Quantum Max Cut on a polyhedron of 2 triangles and 9 quadrilaterals, with weights

On 12 qubits, hᵢⱼ = (1 − SWAPᵢⱼ)/2 projects on a singlet. Bound the top eigenvalue λ of Σ w hᵢⱼ over the 21 edges:
w = 3 on 1–2, 1–6, 1–8, 2–3, 2–5, 3–4, 4–5, 4–12, 6–7, 7–8, 7–10, 9–10, 9–12, 10–11, 11–12
w = 1 on 3–8, 3–9, 5–6, 5–11, 6–11, 8–9

Bounds are rounded outwards (lower ones down, upper ones up). Percentages come from the printed bounds, and the share of λ that the matching achieves is rounded down.

Any state's score bounds λ from below. A maximum cut, {1,3,5,7,10,12} | {2,4,6,8,9,11}, misses 6–11, 7–10, 8–9, and scores 46/2 as a product state. Singlets on the matching 1–8, 2–5, 3–4, 6–7, 9–10, 11–12 leave 1/4 on the other edges, and score 18 + 33/4 = 26.25.

From above, a star of d edges has Σh ≤ (d+1)/2, so the positive parts of 2⟨h⟩ − 1 form a fractional matching. Its dual, yᵢ + yⱼ ≥ w with y = 5/2 on {1,3,5,7,10,12} and 1/2 on {2,4,6,8,9,11}, gives λ ≤ (51 + 18)/2 = 34.5.

Squares of Hermitian operators are nonnegative, and expand by h² = h and {hᵢⱼ, hᵢₖ} = (hᵢⱼ + hᵢₖ − hⱼₖ)/2. Images are under the 12 symmetries generated by (3 5)(6 8)(9 11), (1 2)(3 6)(4 7)(5 8)(9 11)(10 12) and (1 4 10)(2 12 7)(3 11 8 5 9 6).
  (9 − 3h₁,₂ − 5(h₁,₆ + h₁,₈))² = 81 − 30h₁,₂ − 45(h₁,₆ + h₁,₈) − 7.5(h₂,₆ + h₂,₈) − 12.5h₆,₈, weight 5, 6 images
  (4 − 2(h₁,₆ + h₆,₇) − (h₅,₆ + h₆,₁₁))² = 16 − 8(h₁,₆ + h₆,₇) − 4.5(h₅,₆ + h₆,₁₁) − (h₁,₅ + h₁,₁₁ + h₅,₇ + h₇,₁₁) − 2h₁,₇ − 0.5h₅,₁₁, weight 5, 6 images
  (6 − 3(h₁,₆ + h₆,₇) − 2(h₅,₆ + h₆,₁₁))² = 36 − 16.5(h₁,₆ + h₆,₇) − 12(h₅,₆ + h₆,₁₁) − 3(h₁,₅ + h₁,₁₁ + h₅,₇ + h₇,₁₁) − 4.5h₁,₇ − 2h₅,₁₁, weight 2, 6 images
The weighted sum is ≥ 0, with constant 6×5×81 + 6×5×16 + 6×2×36 = 3342. Dropping non-edges, each coefficient of −h should reach 100w:
  1–2, 4–12, 7–10: 2×5×30 = 300
  12 edges like 1–6: 5×45 + 5×8 + 2×16.5 = 298, short by 2 each
  3–8, 3–9, 5–6, 5–11, 6–11, 8–9: 2×5×4.5 + 5×0.5 + 2×2×12 + 2×2 = 99.5, short by 0.5 each
Since h ≤ 1, λ ≤ (3342 + 27)/100 = 33.69.

Diagonalization certifies 32.1414 ≤ λ ≤ 32.1415. Measured from the lower end, the stars are 7.3% off and these squares 4.8%. At level k of a hierarchy, a semidefinite program finds the best sum of squares of degree-k polynomials in Paulis or swaps:
  Pauli level 1 (10 moments): λ ≤ 46.9263, 46% off
  swap level 1 (162 moments): λ ≤ 32.3848, 0.76% off
  Pauli level 2 (162 moments, 0.2 s): λ ≤ 32.2305, 0.28% off
  swap level 1 plus products of two edges (849 moments, 3 s): λ ≤ 32.1415, <0.001% off

Uncertified ⟨h⟩ at swap level 1 (in brackets, the top eigenstate), for one edge of each symmetry class: 0.51 (0.48) on 1–2, 0.71 (0.71) on 1–6, 0.41 (0.37) on 3–8.

Total spin 6 scores 0. For each lower total spin S, the top eigenvalue, and its bound from swap level 1 with ⟨hS²⟩ = S(S+1)⟨h⟩ imposed:
  S = 5, irrep [11,1], dimension 12 − 1 = 11: x/2 ≈ 8.121, where x² − 24x + 126 = 0; bound 8.603
  S = 4, irrep [10,2], dimension 66 − 12 = 54: 15.568; bound 16.773
  S = 3, irrep [9,3], dimension 220 − 66 = 154: 21.906; bound 23.460
  S = 2, irrep [8,4], dimension 495 − 220 = 275: 26.472; bound 28.115
  S = 1, irrep [7,5], dimension 792 − 495 = 297: 29.730; bound 31.056
  S = 0, irrep [6,6], dimension 924 − 792 = 132: 32.141; bound 32.385
Only S = 0 has a bound reaching λ.

By the printed squares alone, the matching achieves 26.25/33.69 ≥ 77.9% of λ.